Weighted cluster bounds for the mass-imbalanced Hubbard model on a branched chain with four sites per cell at n = 1

Spin-½ electrons move on an infinite one-dimensional lattice with sites A, B, C and D in each cell. Each cell's bonds, with the far end's cell offset in brackets, are of three types:
  α: A–B, A–D
  β: A–C
  γ: C–C(1)
Coordination numbers are 3 for A and C, and 1 for B and D.

  H = Σ_bonds [−t↑ T↑_ij − t↓ T↓_ij] + Σ_sites (U/2) q_i²,

with T↑_ij = c†_i↑ c_j↑ + h.c., T↓_ij = c†_i↓ c_j↓ + h.c. and q_i = n_i − 1. Here t↑ = 1, t↓ = 0.2 and U = 10. There is n = 1 electron per site, with any magnetization, and e is the ground-state energy per site. How well do clusters of 2 to 8 sites bound e from below?

Bounds are rounded outwards (lower ones down, upper ones up), and levels are rounded down unless marked “about”. Unless stated otherwise, gaps and percentages come from the printed numbers.

Single bonds. Sharing each site's terms equally among its bonds writes H as a sum of two-site operators h.
  α, 2 per cell (1 = A, 2 = B): h = −T↑_12 − 0.2 T↓_12 + (5/3) q_1² + 5 q_2². With N = 0 to 4 electrons the lowest levels are 20/3, 10/3 − (1/3)√34 ≥ 1.3896, 10/3 − (2/15)√706 ≥ −0.2095, 10/3 − (1/3)√34 ≥ 1.3896 and 20/3.
  β, 1 per cell (1 = A, 2 = C): h = −T↑_12 − 0.2 T↓_12 + (5/3)(q_1² + q_2²). The levels are 10/3, 2/3, 5/3 − (1/15)√949 ≥ −0.3871, 2/3 and 10/3.
  γ, 1 per cell (1 = C, 2 = C): the same h as β.
The minima add, so e ≥ [2 × (−0.2095) − 0.3871 − 0.3871]/4 = −0.2983.

Upper bounds come from trial states. Uncorrelated sites, filled at random so as to minimize just the on-site terms, have energy 0. A Hartree–Fock state in a doubled cell (local spins up to 0.50, hardly any net spin, densities that differ by up to 0.05 on equivalent sites) gives e ≤ −0.10051. Matrix-product states of bond dimension 16 and 40 give e ≤ −0.10586 and −0.10596. A gap is the distance from a lower bound to −0.10596, relative to the energy 0.10596 gained over the uncorrelated sites.

Anderson's clusters. Averaging a ground state over the lattice's symmetries keeps its energy and gives equivalent terms equal means. The equivalent sites are B ~ D. So if a cluster operator h has the same total coefficient, for each type of term, as one cell of H − μ Σ q_i, then 4e = ⟨h⟩, which is at least the lowest level λ of h over all sectors of particle number and Sᶻ. Each bound has its own best μ, and a cluster's means refer to a mixture of the lowest states of h with the right density. Several clusters (I, II, …) may share h, and then their λ add. In equal sharing, each of them counts once for every symmetric copy that it has per cell. The table gives the lower bound on e when each total is shared equally, and when the shares are optimized. Sites are named by position, so B1 is site B of cell 1.
row | sites | shape | bonds | largest sector | equal weights | optimized | gap | seconds
(a) | A0 B0 C0; A0 C0 C1 | path; path | 1α 1β; 1β 1γ | 9 | −0.22423 | −0.17878 | 69% | 0.2
(b) | A0 B0 C0 C1 | path | 1α 1β 1γ | 36 | −0.18106 | −0.17649 | 67% | 0.1
(c) | A0 B0 C0 D0 C1 | tree | 2α 1β 1γ | 100 | −0.14689 | −0.14134 | 33% | 0.2
(d) | A0 B0 C0 D0 A1 C1 | tree | 2α 2β 1γ | 400 | −0.15827 | −0.14048 | 33% | 0.7
(e) | C0 A1 B1 C1 D1 C2 | tree | 2α 1β 2γ | 400 | −0.13061 | −0.10923 | 3.1% | 0.6
(f) | A0 B0 C0 D0 A1 B1 C1 | tree | 3α 2β 1γ | 1225 | −0.15229 | −0.14042 | 33% | 3
(g) | A0 C0 A1 B1 C1 D1 C2 | tree | 2α 2β 2γ | 1225 | −0.14440 | −0.10879 | 2.7% | 3
(h) | A0 B0 C0 D0 A1 B1 C1 D1 | tree | 4α 2β 1γ | 4900 | −0.14017 | −0.14017 | 32% | 5
(i) | C0 A1 B1 C1 D1 A2 C2 C3 | tree | 2α 2β 3γ | 4900 | −0.14167 | −0.10748 | 1.4% | 27
With equal weights (d), (f), (g), (h) and (i) each lose to some smaller cluster. Optimized, (e) with 6 sites beats every equal-weight row.

Number the sites as listed, from 1. Row (a) has bonds α 12, β 13 in I and β 12, γ 23 in II. Its optimized weights, at μ = 0, round to
  h on I = −0.4 T↓_12 − 0.13 T↓_13 − 2 T↑_12 − 0.57 T↑_13 + 5 q_1² + 10 q_2².
  h on II = −0.07 T↓_12 − 0.2 T↓_23 − 0.43 T↑_12 − T↑_23 + 4.22 q_2² + 0.78 q_3².
With 0, 1, 2, … electrons the lowest levels are about 15.00, 4.30, −0.410, −0.413, −0.410, 4.30, 15.00 on I; 5.00, 0.47, −0.302, −0.303, −0.302, 0.47, 5.00 on II. The proved minima give e ≥ [−0.41265 − 0.30260]/4 ≥ −0.17882. A separate certificate, not shown, has less rounded coefficients, and its own minima over all particle numbers give −0.17878.

Row (d) has bonds α 12 14, β 13 56, γ 36. Its optimized weights, at μ = 0, round to
  h = −0.4(T↓_12 + T↓_14)/2 − 0.15 T↓_13 − 0.05 T↓_56 − 0.2 T↓_36 − 2(T↑_12 + T↑_14)/2 − 0.78 T↑_13 − 0.22 T↑_56 − T↑_36 + 5 q_1² + 10(q_2² + q_4²)/2 + 2.87 q_3² + 2.13 q_6².
The levels are about 20.00, 13.49, 8.49, 4.49, 1.15, −0.561, −0.562, −0.561, 1.15, 4.49, 8.49, 13.49, 20.00. The proved minimum gives e ≥ −0.56192/4 = −0.14048.

Row (e) has bonds α 23 25, β 24, γ 14 46. Its optimized weights, at μ = 0, round to
  h = −0.4(T↓_23 + T↓_25)/2 − 0.2 T↓_24 − 0.2(T↓_14 + T↓_46)/2 − 2(T↑_23 + T↑_25)/2 − T↑_24 − (T↑_14 + T↑_46)/2 + 5 q_2² + 10(q_3² + q_5²)/2 + 0.14(q_1² + q_6²)/2 + 4.86 q_4².
The levels are about 20.00, 13.28, 8.28, 3.30, −0.28, −0.37, −0.437, −0.37, −0.28, 3.30, 8.28, 13.28, 20.00. The proved minimum gives e ≥ −0.43692/4 = −0.10923.

Row (g) has bonds α 34 36, β 12 35, γ 25 57. In its certificate, at μ = 0, h is the sum over rows of the coefficient times the average of the operators.
operators | equal share | mean at equal shares (uncertified) | optimized coefficient, rounded
T↑_ij on β bonds, total −1:
  T↑_12 | 1/2 | 0.25 | −0.02
  T↑_35 | 1/2 | 0.16 | −0.98
T↓_ij on β bonds, total −0.2:
  T↓_12 | 1/2 | 0.21 | −0.01
  T↓_35 | 1/2 | 0.06 | −0.19
T↑_ij on γ bonds, total −1:
  T↑_25 | 1/2 | 0.24 | −0.51
  T↑_57 | 1/2 | 0.30 | −0.49
T↓_ij on γ bonds, total −0.2:
  T↓_25 | 1/2 | 0.12 | −0.1
  T↓_57 | 1/2 | 0.23 | −0.1
q_i² on A, total 5:
  q_1² | 1/2 | 0.02 | 0
  q_3² | 1/2 | 0.05 | 5
q_i² on C, total 5:
  q_2² | 1/3 | 0.04 | 0.22
  q_5² | 1/3 | 0.05 | 4.76
  q_7² | 1/3 | 0.03 | 0.02
The terms that leave no choice add −2(T↑_34 + T↑_36)/2 − 0.4(T↓_34 + T↓_36)/2 + 10(q_4² + q_6²)/2.
The levels are about 20.00, 13.30, 8.30, 3.40, −0.18, −0.407, −0.435, −0.435, −0.435, −0.407, −0.18, 3.40, 8.30, 13.30, 20.00. The proved minimum gives e ≥ −0.43519/4 ≥ −0.10880. A separate certificate with less rounded coefficients gives −0.10879. Equal weights let ⟨T↓_12⟩ exceed ⟨T↓_35⟩ by 0.15, and the optimum brings both to about 0.08. Site 1 ends up nearly unused.

Reweighting (g) gains 0.03561, or 93% of its gap at equal weights. By the unrounded bounds of separate runs, reweighting only q_i² gives 30% of that gain, only T↓_ij gives 4%, only T↑_ij gives 4% and only q_i gives under 1%. Reweighting all but q_i² gives 5%, all but T↓_ij gives 90%, all but T↑_ij gives 49% and all but q_i gives over 99%.

Result: −0.10748 ≤ e ≤ −0.10596, a gap of 1.4%. The lower bound comes from row (i), by a separate certificate that is not shown. The best mean-field energy found, −0.10051, is too high by 0.00545 to 0.00697.